Ising model on the hcp lattice, with J₁, J₁′, J₂, J₄′ and h

The infinite hcp lattice consists of the integer points (x, y, z) with x − y ≡ 0 mod 3 for even z and x − y ≡ 1 mod 3 for odd z, with metric R² = x² + xy + y² + 2z². Each site has a spin σ = ±1, and H = Σ J σᵢσⱼ − Σ h σᵢ, counting each pair once, with couplings labelled by symmetry class.

class | R² | example | pairs per site
1 | 3 | (0,0,0) to (1,1,0), Δz = 0 | 3
1′ | 3 | (0,0,0) to (1,0,1), Δz = ±1 | 3
2 | 6 | (0,0,0) to (0,2,1) | 3
4′ | 9 | (0,0,0) to (3,0,0), Δz = 0 | 3

Bound the ground-state energy per site, E₀, for (J₁, J₁′, J₂, J₄′, h) = (−4, 3, −2, 3, 14), (3, 1, 1, 1, 20), (3, 2, 1, 1, 31), (8, 5, 2, 1, 4) and (6, 5, 1, 2, 4).

With spatial averages M = ⟨σ⟩ and C = ⟨σᵢσⱼ⟩, the energy per site is E = 3J₁C₁ + 3J₁′C₁′ + 3J₂C₂ + 3J₄′C₄′ − hM. An inequality that holds in every state of a small cluster can be averaged over all the cluster's symmetry images. That makes it a linear constraint on these moments in any configuration, periodic or not. Below, a, b, c, … are the values on a cluster's sites, in order, and brackets give the classes of their pairs. Each step adds a constraint that the last optimum violates, and minimizes E again. The steps were picked from a wider search, with the final certificate known.

For (−4, 3, −2, 3, 14), E = −14M − 12C₁ + 9C₁′ − 6C₂ + 9C₄′. Term by term, E ≥ −50 at the moments (M, C₁, C₁′, C₂, C₄′) = (1, 1, −1, 1, −1).
On the pair a (0,0,0), b (3,0,0) [in class 4′], L₁ = ⟨(1−a)(1−b)⟩ = 1 − 2M + C₄′ ≥ 0. It was −2 at the last optimum; now linear programming gives E ≥ −36 at (0, 1, −1, 1, −1).
On the right triangle a (0,0,0), b (1,1,0), c (0,2,1) [ab in class 1; bc in 1′; ac in 2], ⟨(b+c−a)²⟩ = 3 − 2C₁ + 2C₁′ − 2C₂ ≥ 1, as the sum is odd, so L₂ = 1 − C₁ + C₁′ − C₂ ≥ 0. It was −2; now E ≥ −24 at (0, 1, −1, −1, −1).
On (0,0,0), (3,0,0), (1,1,0) [ac, bc in 1; ab in 4′], (a+b−c)² ≥ 1 gives L₃ = 1 − 2C₁ + C₄′ ≥ 0. It was −2; now E ≥ −20 at (1, 1, −1, −1, 1).
On (0,0,0), (1,0,1) [in class 1′], L₄ = ⟨(1−a)(1−b)⟩ = 1 − 2M + C₁′ ≥ 0. It was −2; now E ≥ −18 at (0, 0, −1, 0, −1).
On (0,0,0), (3,0,0), (0,3,0) [all pairs in class 4′], (a+b+c)² ≥ 1 gives L₅ = 1 + 3C₄′ ≥ 0. It was −2; now E ≥ −50/3 at (1/3, 1/3, −1/3, 1/3, −1/3).
On the centred triangle a (0,0,0), b (3,0,0), c (1,1,0), d (0,3,0) [ac, bc, cd in 1; ab, ad, bd in 4′], ⟨(a+b−c+d−1)²⟩ = 5 − 4M − 6C₁ + 6C₄′ ≥ 1, so L₆ = 2 − 2M − 3C₁ + 3C₄′ ≥ 0. It was −2/3; now E ≥ −46/3 at (1/3, 1/9, −1/3, 5/9, −1/3).
The certificate is E + 46/3 = 2L₁ + 6L₂ + 3L₄ + (1/3)L₅ + 2L₆, in which no term is negative. From above, a search of periodic cells suggests σ = −1 only at (0,0,0), (2,2,0), (1,4,0), (4,0,1), (5,1,1), (0,2,1), with periods (0,0,2), (3,3,0), (−3,6,0) (18-site cell). Per cell 24 of 54, 36 of 54, 12 of 54 and 36 of 54 pairs are antiparallel, which matches the optimum, so E₀ = −46/3.
Relative to the ordering energy (a uniformly random configuration’s energy minus this one’s), 46/3, the gap went 226%, 135%, 57%, 30%, 17%, 8.7%, 0, and dropping one constraint reopens it to 4.3% (L₁), 43% (L₂), 30% (L₄), 4.3% (L₅) or 8.7% (L₆). For general couplings the multipliers are (2J₁ − 6J₁′ − 8J₂ + h)/2 on L₁, −3J₂ on L₂, 3J₁′ + 3J₂ on L₄, (4J₁ + 6J₁′ + 2J₂ + 6J₄′ − h)/6 on L₅ and J₂ − J₁ on L₆. Varying h alone, the proof holds for 10 ≤ h ≤ 16. Above 16 the structure is beaten by σ = +1 everywhere, with moments (1, 1, 1, 1, 1).

For (3, 1, 1, 1, 20), E = −20M + 9C₁ + 3C₁′ + 3C₂ + 3C₄′. With L₁ to L₆, E ≥ −26 at (1, −1, 1, −1, 1).
On (0,0,0), (1,1,0) [in class 1], L₇ = ⟨(1−a)(1−b)⟩ = 1 − 2M + C₁ ≥ 0. It was −2; now E ≥ −16 at (0, −1, −1, −1, −1/3).
On the sites of L₆, ⟨(a+b+c+d−1)²⟩ = 5 − 8M + 6C₁ + 6C₄′ ≥ 1, so L₈ = 2 − 4M + 3C₁ + 3C₄′ ≥ 0. It was −2; now E ≥ −14 at (0, −1, −1, −1, 1/3).
On a (2,−1,0), b (0,0,0), c (3,0,0), d (1,1,0), e (1,0,1) [ab, ac, ad, bd, cd in 1; ae, be, de in 1′; ce in 2; bc in 4′], ⟨(a+b+c+d+e−2)²⟩ = 9 − 20M + 10C₁ + 6C₁′ + 2C₂ + 2C₄′ ≥ 1, so L₉ = 4 − 10M + 5C₁ + 3C₁′ + C₂ + C₄′ ≥ 0. It was −14/3; now E ≥ −11 at (1/2, 0, 2/3, −1, 0).
On (0,0,0), (0,2,1) [in class 2], L₁₀ = ⟨(1−a)(1−b)⟩ = 1 − 2M + C₂ ≥ 0. It was −1; now E ≥ −28/3 at (0, −1, 5/9, −1, 1/3).
On the regular tetrahedron a (2,−1,0), b (0,0,0), c (1,1,0), d (1,0,1) [ab, ac, bc in 1; ad, bd, cd in 1′], ⟨(a+b+c−d−1)²⟩ = 5 − 4M + 6C₁ − 6C₁′ ≥ 1, so L₁₁ = 2 − 2M + 3C₁ − 3C₁′ ≥ 0. It was −8/3; now E ≥ −9 at (1/2, 0, 1/3, 0, 0).
The certificate is E + 9 = (9/20)L₁ + (2/5)L₈ + (27/20)L₉ + (33/20)L₁₀ + (7/20)L₁₁. Take σ = −1 only at (0,0,0), (1,0,1), with periods (0,0,2), (2,2,0), (−2,4,0) (8-site cell). Per cell 12 of 24, 8 of 24, 12 of 24 and 12 of 24 pairs are antiparallel, which matches the optimum, so E₀ = −9.
Relative to the ordering energy, 9, the gap went 189%, 78%, 56%, 22%, 3.7%, 0, and dropping one constraint reopens it to 3.7% (L₈), 56% (L₉), 19% (L₁₀) or 3.7% (L₁₁). Dropping just L₁ costs nothing. As M = 1/2 − (21/40)L₁ + (1/5)L₈ − (3/40)L₉ + (3/40)L₁₀ − (3/40)L₁₁, any configuration within ε of E₀ has 1/2 − (7/6)ε ≤ M ≤ 1/2 + (1/2)ε.

For (3, 2, 1, 1, 31), E = −31M + 9C₁ + 6C₁′ + 3C₂ + 3C₄′. With L₁ to L₁₁, E ≥ −72/5 at (3/5, 1/5, 1/5, 1/5, 1/5).
On the regular octahedron a (0,0,0), b (1,1,0), c (−1,2,0), d (1,0,1), e (−1,1,1), f (0,2,1) [ab, ac, bc, de, df, ef in 1; ad, ae, bd, bf, ce, cf in 1′; af, be, cd in 2], ⟨(a+b+c+d+e+f−3)²⟩ = 15 − 36M + 12C₁ + 12C₁′ + 6C₂ ≥ 1, so L₁₂ = 7 − 18M + 6C₁ + 6C₁′ + 3C₂ ≥ 0. It was −4/5; now E ≥ −41/3 at (2/3, 1/3, 1/3, 1/3, 1/3).
The certificate is E + 41/3 = 3L₁ + (1/2)L₄ + (7/2)L₇ + (1/4)L₁₀ + (11/12)L₁₂. Take σ = −1 only where 4x − y ≡ 0, 7 mod 18 (12-site cell). Per cell 12 of 36, 12 of 36, 12 of 36 and 12 of 36 pairs are antiparallel, which matches the optimum, so E₀ = −41/3.
Relative to the ordering energy, 41/3, the gap went 5.4%, 0, and dropping one constraint reopens it to 5.4% (L₁), 1.2% (L₄), 4.9% (L₇), 2.4% (L₁₀) or 5.4% (L₁₂). For general couplings the multipliers are 3J₄′ on L₁, (h − 6J₁ − 6J₂ − 6J₄′)/2 on L₄, (h − 6J₁′ − 6J₂ − 6J₄′)/2 on L₇, (6J₂ + h − 6J₁ − 6J₁′ − 6J₄′)/4 on L₁₀ and (6J₁ + 6J₁′ + 6J₂ + 6J₄′ − h)/12 on L₁₂. Varying h alone, the proof holds for 30 ≤ h ≤ 42. Below 30 the structure is beaten by σ = −1 only at (0,0,0), (1,0,1), with periods (0,0,2), (2,2,0), (−2,4,0) (8-site cell), with moments (1/2, 0, 1/3, 0, 0). Above 42 it is beaten by σ = +1 everywhere, with moments (1, 1, 1, 1, 1).

For (8, 5, 2, 1, 4), E = −4M + 24C₁ + 15C₁′ + 6C₂ + 3C₄′. With L₁ to L₁₂, E ≥ −658/15 at (−8/15, −1, −1, −1, −1/3).
On (0,0,0), (1,1,0), (−1,2,0) [all pairs in class 1], (a+b+c)² ≥ 1 gives L₁₃ = 1 + 3C₁ ≥ 0. It was −2; now E ≥ −262/9 at (−2/9, −1/3, −1, −1, −1/3).
On the sites of L₉, ⟨(a+b+c+d+e)²⟩ = 5 + 10C₁ + 6C₁′ + 2C₂ + 2C₄′ ≥ 1, so L₁₄ = 2 + 5C₁ + 3C₁′ + C₂ + C₄′ ≥ 0. It was −4; now E ≥ −586/45 at (−2/45, 1/5, −1, −1, 1).
On a (0,0,0), b (1,1,0), c (−1,2,0), d (1,0,1), e (0,2,1) [ab, ac, bc, de in 1; ad, bd, be, ce in 1′; ae, cd in 2], ⟨(a+b+c+d+e)²⟩ = 5 + 8C₁ + 8C₁′ + 4C₂ ≥ 1, so L₁₅ = 1 + 2C₁ + 2C₁′ + C₂ ≥ 0. It was −8/5; now E ≥ −54/5 at (1/5, −1/3, −5/9, 7/9, 5/9).
On the sites of L₁₂, ⟨(a+b+c+d+e+f−1)²⟩ = 7 − 12M + 12C₁ + 12C₁′ + 6C₂ ≥ 1, so L₁₆ = 1 − 2M + 2C₁ + 2C₁′ + C₂ ≥ 0. It was −2/5; now E ≥ −10 at (0, −1/3, −5/9, 7/9, 5/9).
The certificate is E + 10 = L₁₃ + 3L₁₄ + L₁₅ + 2L₁₆. Take σ = −1 only where x + y + z ≡ 0 mod 2 (4-site cell). Per cell 8 of 12, 4 of 12, 12 of 12 and 8 of 12 pairs are antiparallel, and the moments are (0, −1/3, 1/3, −1, −1/3), so E₀ = −10.
Relative to the ordering energy, 10, the gap went 339%, 191%, 30%, 8.0%, 0, and dropping one constraint reopens it to 10% (L₁₃), 27% (L₁₄), 8.9% (L₁₅) or 8.0% (L₁₆). The simpler choice of σ = −1 only where z ≡ 1 mod 2 (2-site cell) has moments (0, 1, −1, −1, 1), so the certificate's nonzero terms are L₁₃ = 4 and L₁₄ = 4, and it lies 4 + 3·4 = 16 above the lower bound.

For (6, 5, 1, 2, 4), E = −4M + 18C₁ + 15C₁′ + 3C₂ + 6C₄′. With L₁ to L₁₆, E ≥ −78/7 at (1/7, −1/7, −11/21, 13/21, −1/3).
On a (2,−1,0), b (0,0,0), c (3,0,0), d (1,1,0), e (−1,2,0), f (2,2,0), g (0,3,0), k (1,0,1), l (−1,1,1), m (2,1,1), o (0,2,1), add these lines, whose means follow the arrows:
  ab + ac + ad + bd + be + cd + cf + de + df + dg + eg + fg + kl + ko + lo → 15C₁
  ak + bk + bl + cm + dk + dm + do + el + eo + fm + go → 11C₁′
  bo + dl + ek → 3C₂
  ae + af + bc + bg + cg + ef + lm → 7C₄′
Over 2¹¹ states the least sum is −8, so L₁₇ = 8 + 15C₁ + 11C₁′ + 3C₂ + 7C₄′ ≥ 0. It was −8/21; now E ≥ −734/67 at (11/67, −13/67, −33/67, 47/67, −17/67).
On a (2,−1,0), b (0,0,0), c (−2,1,0), d (1,1,0), e (−1,2,0), f (0,3,0), g (0,−1,1), k (1,0,1), l (−1,1,1), m (2,1,1), o (0,2,1), p (−2,3,1), add:
  −(a + c + f + g + m + p) − 3(b + d + e + k + l + o) → −24M
  4(bd + be + de + kl + ko + lo) + 2(ab + ad + bc + ce + df + ef + gk + gl + km + lp + mo + op) → 48C₁
  5(bk + bl + dk + do + el + eo) + 3(ak + bg + cl + dm + ep + fo) → 48C₁′
  4(bo + dl + ek) − (ag + am + cg + cp + fm + fp) → 6C₂
  2(ae + bf + cd + go + kp + lm) → 12C₄′
Over 2¹² states the least sum is −30, so L₁₈ = 5 − 4M + 8C₁ + 8C₁′ + C₂ + 2C₄′ ≥ 0. It was −64/67; now E ≥ −10 at (1/9, −5/27, −1/3, 7/27, −1/3).
The certificate is E + 10 = (1/2)L₁₄ + (1/2)L₁₇ + L₁₈. Take σ = −1 only where x + y ≡ 0 mod 2 (4-site cell, B19 order). Per cell 8 of 12, 8 of 12, 0 of 12 and 8 of 12 pairs are antiparallel, and the moments are (0, −1/3, −1/3, 1, −1/3), so E₀ = −10.
Relative to the ordering energy, 10, the gap went 11%, 9.6%, 0, and dropping one constraint reopens it to 2.2% (L₁₄), 3.3% (L₁₇) or 9.6% (L₁₈). The simpler choice of σ = −1 only where z ≡ 1 mod 2 (2-site cell) has moments (0, 1, −1, −1, 1), so the certificate's nonzero terms are L₁₄ = 4, L₁₇ = 16 and L₁₈ = 6, and it lies (1/2)·4 + (1/2)·16 + 6 = 16 above the lower bound.

The searches whose results were kept took 2 s.